Anticommuting sets for five Pauli strings on five qubits

Each site has a spin ½ with Pauli matrices X, Y, Z, and a string is a product of these. Enclose the lowest eigenvalue E₀ of
  (a) H = Z₄ + X₁Z₅ + X₂Y₄ − X₂Y₅ − 2Z₁Z₃X₅
  (b) H = −Z₄ + X₁Z₅ + X₂Y₄ − X₂Y₅ + Z₁Z₃X₅
  (c) H = 3Z₄ + 2X₁Z₅ + 4X₂Y₄ − 2X₂Y₅ + Z₁Z₃X₅
  (d) H = 3Z₄ − 4X₁Z₅ + 2X₂Y₄ − 2X₂Y₅ − 2Z₁Z₃X₅

Bounds are rounded outwards (lower ones down, upper ones up). Percentages come from the rounded numbers as printed.

(a) Giving each term its own lowest eigenvalue, E₀ ≥ −6. These terms anticommute:
  Z₄ with X₂Y₄
  X₁Z₅ with X₂Y₅
  X₂Y₅ with Z₁Z₃X₅
A sum Σ aP of mutually anticommuting strings squares to Σ a², so it is at least −√(Σ a²). Splitting the terms into such groups,
  Z₄ + X₂Y₄ ≥ −√(1 + 1) = −√2
  −2Z₁Z₃X₅ − X₂Y₅ ≥ −√(4 + 1) = −√5
  X₁Z₅ ≥ −1
and E₀ ≥ −1 − √2 − √5 ≥ −4.6503.

Putting a = ⟨P⟩ gives Σ⟨P⟩² ≤ 1 on any such set. These inequalities can be added with weights, even where the sets overlap. The weighted sets
  4 × {Z₄, X₂Y₄}
  3 × {X₁Z₅, X₂Y₅}
  6 × {X₂Y₅, Z₁Z₃X₅}
add up to 4⟨Z₄⟩² + 3⟨X₁Z₅⟩² + 4⟨X₂Y₄⟩² + 9⟨X₂Y₅⟩² + 6⟨Z₁Z₃X₅⟩² ≤ 13. By Cauchy–Schwarz, with each squared coupling divided by its coefficient in that sum,
  ⟨H⟩² ≤ 13·(1/4 + 1/3 + 1/4 + 1/9 + 4/6) = 377/18,
so E₀ ≥ −4.5766.

For an upper bound, take these blocks side by side (unnormalized, with Z = 1 on ↑):
  3|↑↑↑⟩ + (3 + i)|↑↑↓⟩ + (−3 − i)|↓↑↑⟩ + 3|↓↑↓⟩ on sites 1, 3 and 5, with ⟨Y₅⟩ = 6/19, ⟨X₁Z₅⟩ = −18/19, ⟨Z₁Z₃X₅⟩ = 18/19
  2i|↑↑⟩ + 5|↑↓⟩ + 2i|↓↑⟩ + 5|↓↓⟩ on sites 2 and 4, with ⟨X₂⟩ = 1, ⟨Z₄⟩ = −21/29, ⟨X₂Y₄⟩ = −20/29
A term's mean is the product of its parts' means in the blocks. This gives ⟨H⟩ = −21/29 − 18/19 − 20/29 − 6/19 − 2·(18/19) = −2519/551 ≤ −4.5716.

Hence −4.5766 ≤ E₀ ≤ −4.5716, a gap of 0.11% of the trial energy's depth below the spectrum's mean (at 0). Numerically (uncertified) E₀ ≈ −4.57649, so the upper bound has 98% of the slack.

(b) Term by term, E₀ ≥ −5. Grouping the terms,
  −Z₄ + X₂Y₄ ≥ −√(1 + 1) = −√2
  X₁Z₅ − X₂Y₅ ≥ −√(1 + 1) = −√2
  Z₁Z₃X₅ ≥ −1
and E₀ ≥ −1 − 2√2 ≥ −3.8285.

The weighted sets
  5 × {Z₄, X₂Y₄}
  4 × {X₁Z₅, X₂Y₅}
  4 × {X₂Y₅, Z₁Z₃X₅}
add up to 5⟨Z₄⟩² + 4⟨X₁Z₅⟩² + 5⟨X₂Y₄⟩² + 8⟨X₂Y₅⟩² + 4⟨Z₁Z₃X₅⟩² ≤ 13. By Cauchy–Schwarz,
  ⟨H⟩² ≤ 13·(1/5 + 1/4 + 1/5 + 1/8 + 1/4) = 533/40,
so E₀ ≥ −3.6504.

For an upper bound, take these blocks side by side:
  7|↑↑↑⟩ + (−6 − 3i)|↑↑↓⟩ + (−6 − 3i)|↓↑↑⟩ − 7|↓↑↓⟩ on sites 1, 3 and 5, with ⟨Y₅⟩ = −21/47, ⟨X₁Z₅⟩ = ⟨Z₁Z₃X₅⟩ = −42/47
  5|↑↑⟩ + 2i|↑↓⟩ − 5|↓↑⟩ − 2i|↓↓⟩ on sites 2 and 4, with ⟨X₂⟩ = −1, ⟨Z₄⟩ = 21/29, ⟨X₂Y₄⟩ = −20/29
This gives ⟨H⟩ = −21/29 − 42/47 − 20/29 − (−1)·(−21/47) − 42/47 = −4972/1363 ≤ −3.6478.

Hence −3.6504 ≤ E₀ ≤ −3.6478, a gap of 0.071% of the trial energy's depth below the spectrum's mean (at 0). Numerically E₀ ≈ −3.65028, so the upper bound has 95% of the slack.

(c) Term by term, E₀ ≥ −12. Grouping the terms,
  3Z₄ + 4X₂Y₄ ≥ −√(9 + 16) = −5
  2X₁Z₅ − 2X₂Y₅ ≥ −√(4 + 4) = −2√2
  Z₁Z₃X₅ ≥ −1
and E₀ ≥ −6 − 2√2 ≥ −8.8285.

The weighted sets
  4 × {Z₄, X₂Y₄}
  2 × {X₁Z₅, X₂Y₅}
  1 × {X₂Y₅, Z₁Z₃X₅}
add up to 4⟨Z₄⟩² + 2⟨X₁Z₅⟩² + 4⟨X₂Y₄⟩² + 3⟨X₂Y₅⟩² + ⟨Z₁Z₃X₅⟩² ≤ 7. By Cauchy–Schwarz,
  ⟨H⟩² ≤ 7·(9/4 + 4/2 + 16/4 + 4/3 + 1) = 889/12,
so E₀ ≥ −8.6072.

For an upper bound, take these blocks side by side:
  5|↑↑↑⟩ + (−4 − 3i)|↑↑↓⟩ + (−4 − 3i)|↓↑↑⟩ − 5|↓↑↓⟩ on sites 1, 3 and 5, with ⟨Y₅⟩ = −3/5, ⟨X₁Z₅⟩ = ⟨Z₁Z₃X₅⟩ = −4/5
  i|↑↑⟩ − 2|↑↓⟩ − i|↓↑⟩ + 2|↓↓⟩ on sites 2 and 4, with ⟨X₂⟩ = −1, ⟨Z₄⟩ = −3/5, ⟨X₂Y₄⟩ = −4/5
This gives ⟨H⟩ = 3·(−3/5) + 2·(−4/5) + 4·(−4/5) − 2·(−1)·(−3/5) − 4/5 = −43/5 = −8.6.

Hence −8.6072 ≤ E₀ ≤ −8.6, a gap of 0.084% of the trial energy's depth below the spectrum's mean (at 0). Numerically E₀ ≈ −8.60555, so the upper bound has 77% of the slack.

(d) Term by term, E₀ ≥ −13. Grouping the terms,
  3Z₄ + 2X₂Y₄ ≥ −√(9 + 4) = −√13
  −4X₁Z₅ − 2X₂Y₅ ≥ −√(16 + 4) = −2√5
  −2Z₁Z₃X₅ ≥ −2
and E₀ ≥ −2 − 2√5 − √13 ≥ −10.0777.

The weighted sets
  5 × {Z₄, X₂Y₄}
  6 × {X₁Z₅, X₂Y₅}
  3 × {X₂Y₅, Z₁Z₃X₅}
add up to 5⟨Z₄⟩² + 6⟨X₁Z₅⟩² + 5⟨X₂Y₄⟩² + 9⟨X₂Y₅⟩² + 3⟨Z₁Z₃X₅⟩² ≤ 14. By Cauchy–Schwarz,
  ⟨H⟩² ≤ 14·(9/5 + 16/6 + 4/5 + 4/9 + 4/3) = 4438/45,
so E₀ ≥ −9.9309.

For an upper bound, take these blocks side by side:
  3|↑↑↑⟩ + (3 − i)|↑↑↓⟩ + (3 − i)|↓↑↑⟩ − 3|↓↑↓⟩ on sites 1, 3 and 5, with ⟨Y₅⟩ = −6/19, ⟨X₁Z₅⟩ = ⟨Z₁Z₃X₅⟩ = 18/19
  i|↑↑⟩ − 3|↑↓⟩ − i|↓↑⟩ + 3|↓↓⟩ on sites 2 and 4, with ⟨X₂⟩ = −1, ⟨Z₄⟩ = −4/5, ⟨X₂Y₄⟩ = −3/5
This gives ⟨H⟩ = 3·(−4/5) − 4·(18/19) + 2·(−3/5) − 2·(−1)·(−6/19) − 2·(18/19) = −942/95 ≤ −9.9157.

Hence −9.9309 ≤ E₀ ≤ −9.9157, a gap of 0.15% of the trial energy's depth below the spectrum's mean (at 0). Numerically E₀ ≈ −9.9301, so the upper bound has 95% of the slack.